Electrons at fillings 1/4, 3/8 and 4/5 of graphene's N = 3 Landau level, with Yukawa repulsion

Spin-polarized electrons on the infinite plane are confined to graphene's N = 3 Landau level, with ν particles per flux quantum. Lengths are in magnetic lengths ℓ, and energies in e²/ℓ. The pair potential is v(r) = exp(−0.2r)/r, with transform v̂(k) = 2π/√(k² + 0.04). The level's form factor is F = 1 − (5/4)x + (1/4)x² − (1/96)x³, with x = k². We bound ε, the least interaction energy per particle less the uniform mean field, in this projected model.

Bounds are rounded outwards: lower ones and their terms down, and upper ones (the trial states' energies) up. Gaps and percentages come from the printed numbers.

The guiding centres Rⱼ have a structure factor s = ⟨|Σⱼ exp(ik·Rⱼ)|²⟩/N ≥ 0, averaged over angles and without the mean density's peak. Write x = k² and [f] = ∫s f exp(−x/2) dx. A particle has on average aₘ = 2ν − 2(−1)ᵐ + [Lₘ] ≥ 0 partners of relative angular momentum m, with Laguerre's Lₘ(x). The statistics make aₘ = 0 for even m. Pairs of holes can't be negative in number either, so aₘ ≥ 8 − 4/ν for odd m. With U = (1 − (5/4)x + (1/4)x² − (1/96)x³)² v̂/(4π), ε = ε₀ + [U]/2, where ε₀ = −½∫U exp(−x/2) dx = −0.23981, rounded down. Since s ≥ 0, any W ≤ U has [W] ≤ [U]. A certificate is a W whose moment the constraints bound from below. Interval arithmetic proves each inequality for all x > 0.

Those are the pair constraints. For three-fermion operators O, ⟨O†O + OO†⟩ ≥ 0 gives matrix conditions on the same unknowns. T2 is for a pair with odd m and a hole with angular momentum j about it, up to some m + j. Its diagonal is aₘ/4 + [ψ] ≥ 1, where ψ = 2(i!/(i + l)!) xˡ Lᵢ⁽ˡ⁾(x)² exp(−x/2), i = min(m, j) and l = |m − j|. T1 is for three particles, up to some total angular momentum, and starts with 3a₁ + a₃ ≥ 16 − 16/(3ν).

ν = 1/4.
W = 0.0695L₀ + 0.0273L₂ + 0.0184L₃ + 0.0369L₄ + 0.0348L₅ + 0.0186L₆ + 0.0038L₇ = 0.2093 − 0.5696x + 1.0107x²/2 − 1.019x³/6 + 0.6229x⁴/24 − 0.2262x⁵/120 + 0.0452x⁶/720 − 0.0038x⁷/5040 ≤ U

x | 0.5 | 1.1 | 2 | 4.6 | 7 | 10.5 | 15
U | 0.1295 | 0.0035 | 0.1191 | 0.0521 | 0.1620 | 1.758 | 1.441
W | 0.0312 | 0.0032 | 0.0917 | 0.0518 | 0.1310 | 1.755 | 0.9449

So [W] = 0.1906 − 0.4186ν + 0.0184a₃ + 0.0348a₅ + 0.0038a₇, and ε ≥ −0.23981 + 0.04297 = −0.19684.

ν = 3/8. Use T2 for m = 1 and j = 1, with ψ = 2(1 − x)² exp(−x/2). The optimum with pair constraints alone violates it, with a₁/4 + [ψ] = 0.791.
W = 0.0372L₀ + 0.0108L₁ + 0.0149L₂ + 0.0227L₄ + 0.0258L₅ + 0.0142L₆ + 0.0021L₇ + 0.0432ψ = 0.1277 − 0.3603x + 0.6662x²/2 − 0.7063x³/6 + 0.4382x⁴/24 − 0.1551x⁵/120 + 0.0289x⁶/720 − 0.0021x⁷/5040 + 0.0432ψ ≤ U

x | 0.5 | 1 | 2 | 5.2 | 7 | 11.8 | 15
U | 0.1295 | 0.0001 | 0.1191 | 0.0091 | 0.1620 | 2.262 | 1.441
W | 0.0340 | −0.0002 | 0.0828 | 0.0088 | 0.1390 | 2.252 | 1.238

So [W] = 0.1438 − 0.2554ν + 0.0258a₅ + 0.0021a₇ + 0.0432(a₁/4 + [ψ] − 1), and ε ≥ −0.23981 + 0.02401 = −0.21580.

ν = 4/5.
W = 0.0722L₀ + 0.0274L₂ + 0.0197L₃ + 0.0385L₄ + 0.0365L₅ + 0.0197L₆ + 0.0044L₇ = 0.2184 − 0.5994x + 1.0704x²/2 − 1.0867x³/6 + 0.6705x⁴/24 − 0.2471x⁵/120 + 0.0505x⁶/720 − 0.0044x⁷/5040 ≤ U

x | 0.5 | 1.1 | 2 | 4.3 | 7 | 10.1 | 15
U | 0.1295 | 0.0035 | 0.1191 | 0.0809 | 0.1620 | 1.553 | 1.441
W | 0.0315 | 0.0033 | 0.0970 | 0.0806 | 0.1267 | 1.548 | 0.7977

So [W] = 0.02676 + 0.0197(a₃ − 3) + 0.0365(a₅ − 3) + 0.0044(a₇ − 3), and ε ≥ −0.23981 + 0.01338 = −0.22643.

Upper bounds come from Hartree–Fock states. Uniform occupation gives νε₀, and each density wave adds its direct energy less its exchange. Laughlin's 1/p state has aₘ = 0 for m < p, so its energy is at most the largest that the constraints then allow. One crystal that converged poorly is left out.

State | ν = 1/4 | ν = 3/8 | ν = 4/5
uniform occupation | −0.0599 | −0.0899 | −0.1918
stripes | −0.1562 (period 6.5) | −0.1797 (period 6.6) | −0.2158 (period 6.5)
triangular Wigner crystal | −0.1409 | −0.1459 | −0.2172 (of holes)
triangular crystal of 2-particle bubbles | −0.1733 | −0.1713 | −0.2197 (of holes)
triangular crystal of 3-particle bubbles | −0.1547 | −0.1852 | −0.2099 (of holes)
triangular crystal of 4-particle bubbles | −0.1137 | −0.1759 | −0.1964 (of holes)
Laughlin fluid | 0.2033 (1/3 with quasiholes) | – | –
triangular crystal of 5-particle bubbles | – | −0.1568 | –
domains of Laughlin's 1/3 and 2/3 | – | 0.0499 | –

Optimized lower bounds follow, first from the pair constraints up to a given m, and last with one group of them left out.

Constraints | ν = 1/4 | ν = 3/8 | ν = 4/5 | Time
s ≥ 0 alone | −0.2399 | −0.2399 | −0.2399 | –
m ≤ 1 | −0.2399 | −0.2399 | −0.2399 | 0.2 s
m ≤ 3 | −0.2399 | −0.2399 | −0.2399 | 0.3 s
m ≤ 5 | −0.2257 | −0.2325 | −0.2353 | 0.1 s
m ≤ 7 | −0.1966 | −0.2191 | −0.2264 | 0.1 s
m ≤ 11 | −0.1949 | −0.2180 | −0.2257 | 0.2 s
m ≤ 15 | −0.1947 | −0.2178 | −0.2257 | 0.2 s
m ≤ 19 | −0.1947 | −0.2178 | −0.2256 | 0.3 s
pairs and T1 to 15 | −0.1947 | −0.2148 | −0.2256 | 0.4 s
pairs and T2 to 4 | −0.1947 | −0.2155 | −0.2256 | 0.3 s
pairs and T2 to 10 | −0.1936 | −0.2076 | −0.2255 | 0.7 s
pairs and T1 to 15 and T2 to 16 | −0.1925 | −0.2058 | −0.2253 | 2.3 s
m ≤ 19 without the statistics' zeros | −0.1951 | −0.2190 | −0.2257 | –
m ≤ 19 without aₘ ≥ 0 | −0.2383 | −0.2386 | −0.2256 | –
m ≤ 19 without hole pairs | – | – | −0.2394 | –

With gaps relative to the best trial state's gain over uniform occupation:
At ν = 1/4, −0.1925 ≤ ε ≤ −0.1733 (17%); T1 and T2 close 10% of the gap that pairs leave.
At ν = 3/8, −0.2058 ≤ ε ≤ −0.1852 (22%); T1 and T2 close 37% of the gap that pairs leave.
At ν = 4/5, −0.2253 ≤ ε ≤ −0.2197 (20%); T1 and T2 close 5.1% of the gap that pairs leave.

The first amplitudes at the relaxations' optima are uncertified, and 0 means under 0.0005.

m | 1 | 3 | 5 | 7
pseudopotential Vₘ | 0.207 | 0.177 | 0.157 | 0.0952
ν = 1/4: aₘ with pair constraints | 0.83 | 0 | 0 | 0
with T1 and T2 | 0.84 | 0 | 0 | 0
in the best trial state | 1.00 | 0.05 | 0.28 | 0.75
ν = 3/8: aₘ with pair constraints | 1.92 | 0 | 0 | 1.44
with T1 and T2 | 1.50 | 0.69 | 0.06 | 2.19
in the best trial state | 1.52 | 0.75 | 0.79 | 1.30
ν = 4/5: aₘ with pair constraints | 3.10 | 3.00 | 3.00 | 3.00
with T1 and T2 | 3.09 | 3.00 | 3.00 | 3.00
in the best trial state | 3.25 | 3.00 | 3.01 | 3.05